Extinction rate of a population with double branching and pair reproduction

Each site of an infinite chain is empty (0) or holds a particle (1). Strings of adjacent sites change as follows:
1 → 0 at rate 1
010 → 111 at rate 1
110 → 111 and 011 → 111 at rate 0.25 each
Bound the gap α above the empty state: the supremum of the rates at which the mean particle number decays exponentially from every finite start.

Bounds are rounded outwards (lower ones down, upper ones up). The percentage width comes from the printed bounds.

Let [w] count the occurrences of a pattern w, with * for any site, and let a prime denote the expected rate of change. Empty sites can be eliminated, as in [10] = [1] − [11]. Then
[1]′ = [1] − 3.5[11] + 1.5[111]
[11]′ = 2[1] − 5.5[11] + 2[1*1] − 0.5[111] − 0.75[1*11] − 0.75[11*1] + 1.5[1111]
[1*1]′ = [1] − 1.5[11] − 2[1*1] + 0.5[111] + 2[1**1] − [1*11] − [11*1] − 0.75[1**11] + 0.75[1*111] − 0.75[11**1] + 0.75[111*1]
[111]′ = [1] − 1.5[11] + 2[1*1] − 4.5[111] + 0.25[1*11] + 0.25[11*1] − 0.5[1111] − 1.5[11*11] + 1.5[11111]

Lower bounds. These equations need not close. It is enough to find a combination F, at least a multiple of the particle number, with F′ ≤ −γF in every finite configuration; then α ≥ γ.
- F = [1] has F′ = [1] − 3.5[11] + 1.5[111]. On the configurations 1, 11, 101, 111, 1001, 1011, 1101, 1111, −F′/F is −1.00, 0.75, −1.00, 0.83, −1.00, 0.17, 0.17, 0.88. In general −F′ + F = 2[11] + 1.5[011] ≥ 0, which does not show decay.
- F = 2[1] − [11] = [1] + [01] has F′ = −1.5[11] − 2[1*1] + 3.5[111] + 0.75[1*11] + 0.75[11*1] − 1.5[1111]. On the configurations 1, 11, 101, 111, 1001, 1011, 1101, 1111, −F′/F is 0, 0.50, 0.50, 0.38, 0, 0.55, 0.55, 0.30. In general −F′ = 0.75[011] + 1.25[101] + 0.75[0011] + 0.75[0101] ≥ 0, which does not show decay.
- F = 100[1] − 71[11] − 9[1*1] + 24[111] = 44[1] + 32[01] + 9[001] + 15[010] has F′ = −27[1] + 18[11] − 76[1*1] + 73[111] − 18[1**1] + 68.25[1*11] + 68.25[11*1] − 118.5[1111] + 6.75[1**11] − 6.75[1*111] + 6.75[11**1] − 36[11*11] − 6.75[111*1] + 36[11111]. On the configurations 1, 11, 101, 111, 1001, 1011, 1101, 1111, −F′/F is 0.27, 0.28, 0.68, 0.28, 0.36, 0.40, 0.40, 0.28. In general −F′ − 0.27F = 0.12[11] + 1.48[101] + 27.75[0101] + 5.55[1001] + 26.7[1010] + 1.05[00011] + 6.75[01001] + 22.5[01010] + 5.7[10010] ≥ 0, so α ≥ 0.27.

Upper bounds. Ending the process once its particles span more than 3 sites only speeds the decay. The shapes 1, 11, 101, 111 then have the generator G = [[−2,0,0,1], [2,−2.5,0,0.5], [2,0,−4,0], [0,2,1,−3.5]]. The vector f = (35, 52, 21, 45) has −Gf = (25, 37.5, 14, 32.5) ≤ 0.723f, so α ≤ 0.723. Widths 2, 4, 6, 9, 12 with f optimized give 2.00, 0.484, 0.370, 0.3357, 0.3301 (the last in 4 s).

An F with F′ ≥ −γF likewise gives α ≤ γ. Linear programs over the patterns up to each length, verified in integers, give:
length | α ≥ | α ≤ | seconds
1 | fails (≈ −1.0) | 1.00 | 0.2
2 | none | 0.684 | 0.2
3 | 0.275 | 0.477 | 0.2
4 | 0.316 | 0.397 | 0.2
5 | 0.3264 | 0.360 | 0.3
6 | 0.3284 | 0.345 | 0.7
8 | 0.3289 | 0.3333 | 11

So 0.3289 ≤ α ≤ 0.3301, a width of 0.36% of the upper bound. Of the lengths tried, 3 is the first to prove exponential extinction.